Moment hierarchy for the spin-1/2 Heisenberg model on a bond-depleted checkerboard lattice, J = (1, 0.4)

Spins 1/2 sit on an infinite checkerboard lattice with 1/3 of its bonds removed. Its 2D cell has four sites (A1 to A4), and A4(−1,0) is A4 shifted by (−1,0) cells. Each cell's eight bonds form two symmetry classes:
class 1, J₁ = 1: A1–A2, A1–A3, A2–A4, A3–A4 (making squares)
class 2, J₂ = 0.4: A1–A4(−1,0), A1–A4(0,1), A2–A3(−1,0), A2–A3(0,−1) (making chains)
H = Σ J Sᵢ·Sⱼ counts each bond once, with ħ = 1. Bound the ground-state energy per site, e.

Bounds and proved ranges are rounded outwards (lower ends down, upper ends up), and a tiny safety margin can shift even round values. Gaps and percentages come from the printed numbers.

Let c₁, c₂ be the means of ⟨S·S⟩ over each class. Then e = c₁ + 0.4 c₂. Squares give a first bound. Their four-spin terms cancel by S×S = iS, and an unbonded pair is given its extreme S·S.
Let S be A1's spin, and L₁ the sum over A2, A3 and L₂ the sum over A4(−1,0), A4(0,1). For U = −2.2 S − 0.5 L₁ − 0.2 L₂ + iS×(L₁ + 0.3 L₂) and V = 1.1 + S·(L₁ + 0.3 L₂),
  0 ≤ U†·U + V² = 4.84 + 6.8 S·L₁ + 2.65 S·L₂ + L₁² + 0.65 L₁·L₂ + 0.1075 L₂².
On average S·L₁ = 2c₁, S·L₂ = 2c₂, L₁² ≤ 2, L₁·L₂ ≤ 1 and L₂² ≤ 2, so 13.6 c₁ + 5.3 c₂ ≥ −7.705.
Multiplying by 5/68 gives e ≥ −0.56655 + R, with the remainder R = 0.0103 c₂ (rounded away from zero). Since c₂ ≥ −3/4, R ≥ −0.00773. So e ≥ −0.5743.

Any state bounds e from above. These repeat a unit along the given cell vectors, perhaps with commuting or disjoint gates on top, so that interval arithmetic can evaluate them on the infinite lattice.
optimized unit | repeated by | e ≤
eight unentangled spins | (1,1) (1,−1) | −0.35 + 10⁻⁶
eight spins with 16 commuting gates exp(−iθSᶻSᶻ), one a bond, in local axes | (1,1) (1,−1) | −0.4743
one 16-site cluster | (2,0) (0,2) | −0.5105
one 16-site cluster joined by four 4-site gates | (2,0) (0,2) | −0.5125

The matrix ⟨P†Q⟩ over any list of operators is positive semidefinite in every state. A ground state averaged over symmetries keeps its energy, so entries can be equated under translations and 8 point operations, and many vanish or coincide by spin symmetries and time reversal. Optimizing over the remaining entries, or moments, is a semidefinite program, whose dual certificate is verified in interval arithmetic. The list is centred on A1, with 1 included, and reach is the sum of an operator's sites' distances from the centre, in bonds. For example, with A1, A2, A4(−1,0) as sites 0 to 2, the matrix's real part, summed over components, includes
P \ Q | S₀ | S₁ | S₂ | iS₀×S₁ | iS₀×S₂
S₀ | 3/4 | c₁ | c₂ | −c₁ | −c₂
S₁ | c₁ | 3/4 | ⟨S₁·S₂⟩ | c₁ | 0
S₂ | c₂ | ⟨S₁·S₂⟩ | 3/4 | 0 | c₂
iS₀×S₁ | −c₁ | c₁ | 0 | 3/8 − (1/2)c₁ | (1/2)⟨S₁·S₂⟩
iS₀×S₂ | −c₂ | 0 | c₂ | (1/2)⟨S₁·S₂⟩ | 3/8 − (1/2)c₂

rung | operators added (how many) | moments | e ≥ | relative gap to −0.5125 | uncertified c₁, c₂ | seconds
1 | Sᵢ to reach 1 (5) | 6 | −1.0501 | 105% | −0.75, −0.75 | <0.1
2 | Sᵢ to reach 4 (60) | 89 | −1.0501 | 105% | −0.75, −0.75 | <0.1
3 | Sᵢ·Sⱼ on bonds to reach 3 (16) | 121 | −0.7031 | 37% | −0.52, −0.46 | <0.1
4 | Sᵢ×Sⱼ on bonds to reach 5 (40) | 333 | −0.5339 | 4.2% | −0.46, −0.19 | 0.1
5 | rank-2 SᵢSⱼ on bonds to reach 3 (16) | 333 | −0.5339 | 4.2% | −0.46, −0.19 | 0.1
6 | products of spins two steps apart to reach 2 (45) | 693 | −0.5302 | 3.5% | −0.46, −0.17 | 0.3
7 | three-spin products to reach 3 (72) | 1243 | −0.5284 | 3.1% | −0.46, −0.17 | 1
8 | Sᵢ·Sⱼ on bonds to reach 5 (40); Sᵢ×Sⱼ on bonds to reach 7 (88); rank-2 SᵢSⱼ on bonds to reach 5 (40); products of spins two steps apart to reach 4 (153); three-spin products to reach 5 (132) | 4341 | −0.5259 | 2.6% | −0.46, −0.16 | 27
Rank 2 is the symmetric traceless part of the tensor product, and pairs two steps apart get all three products. Three-spin products live on connected triples, as Sᵢ(Sⱼ·Sₖ) and Sᵢ·(Sⱼ×Sₖ). The levels of a two-arm star require 2c₁ ≥ −1, but rungs 1, 2 and 3 have −1.50, −1.50 and −1.04. Rung 4 has −0.92.

Starting from rung 7's −0.5284, each group of operators is either dropped or extended by one shell, and the extensions' gains were used to choose rung 8:
operators | e ≥ if dropped | next reach (how many) | moments | e ≥ if extended
Sᵢ | −0.5342 | 5 (96) | 1672 | −0.5281
Sᵢ·Sⱼ on bonds | −0.5284 | 5 (40) | 1411 | −0.5284
Sᵢ×Sⱼ on bonds | −0.5354 | 7 (88) | 1733 | −0.5274
rank-2 SᵢSⱼ on bonds | −0.5284 | 5 (40) | 1411 | −0.5284
products of spins two steps apart | −0.5291 | 4 (153) | 2212 | −0.5273
three-spin products | −0.5302 | 4 (84) | 1424 | −0.5278
Dropping Sᵢ×Sⱼ on bonds costs most, 0.007 or 44% of that rung's gap. Adding Sᵢ·Sⱼ on bonds gained 0.347 at first, but none of that is lost by dropping them now.

Rung 8 raises the −0.5743 worked out above to −0.5259, with a separate certificate that isn't printed. So −0.5259 ≤ e ≤ −0.5125, which is 0.1625 to 0.1759 below the unentangled state's −0.35. Quantum Monte Carlo on 1024 sites at temperature 1/40 gives an uncertified −0.5217 ± 0.0001, 31% of the way from the lower bound to the upper. Minimizing and maximizing a mean under rung 7 and e ≤ −0.5125 bounds it too.
symmetry-averaged mean | rung 8, uncertified | best trial state | proved range
c₁ | −0.463 | −0.470 | −0.498 to −0.399
c₂ | −0.157 | −0.105 | −0.284 to −0.038
S·S on A1–A2(0,1) (2 steps) | 0.127 | not run | 0.029 to 0.208
S·S on A1–A4 (2 steps) | 0.243 | not run | ≥ 0.198
S·S on A1–A1(1,0) (3 steps) | −0.106 | not run | −0.216 to −0.001
S·S on A1–A2(1,1) (3 steps) | −0.080 | not run | −0.216 to 0.070
S·S on A1–A4(−1,1) (4 steps) | 0.086 | not run | not run

At other values of the spin S, rung 7 and a state with commuting gates, its repeating unit and angles chosen afresh for each row, give these bounds, beside the rung's uncertified means, all divided by S²:
S | e/S² ≥ | e/S² ≤ | relative gap | c₁ | c₂ | S·S on A1–A2(0,1)
1 | −1.7152 | −1.6262 | 5.5% | −1.35 | −0.91 | 0.80
3/2 | −1.6007 | −1.5464 | 3.5% | −1.22 | −0.95 | 0.87
2 | −1.5471 | −1.5082 | 2.6% | −1.16 | −0.97 | 0.91
5/2 | −1.5161 | −1.4858 | 2.0% | −1.12 | −0.98 | 0.93
3 | −1.4958 | −1.4711 | 1.7% | −1.10 | −0.98 | 0.94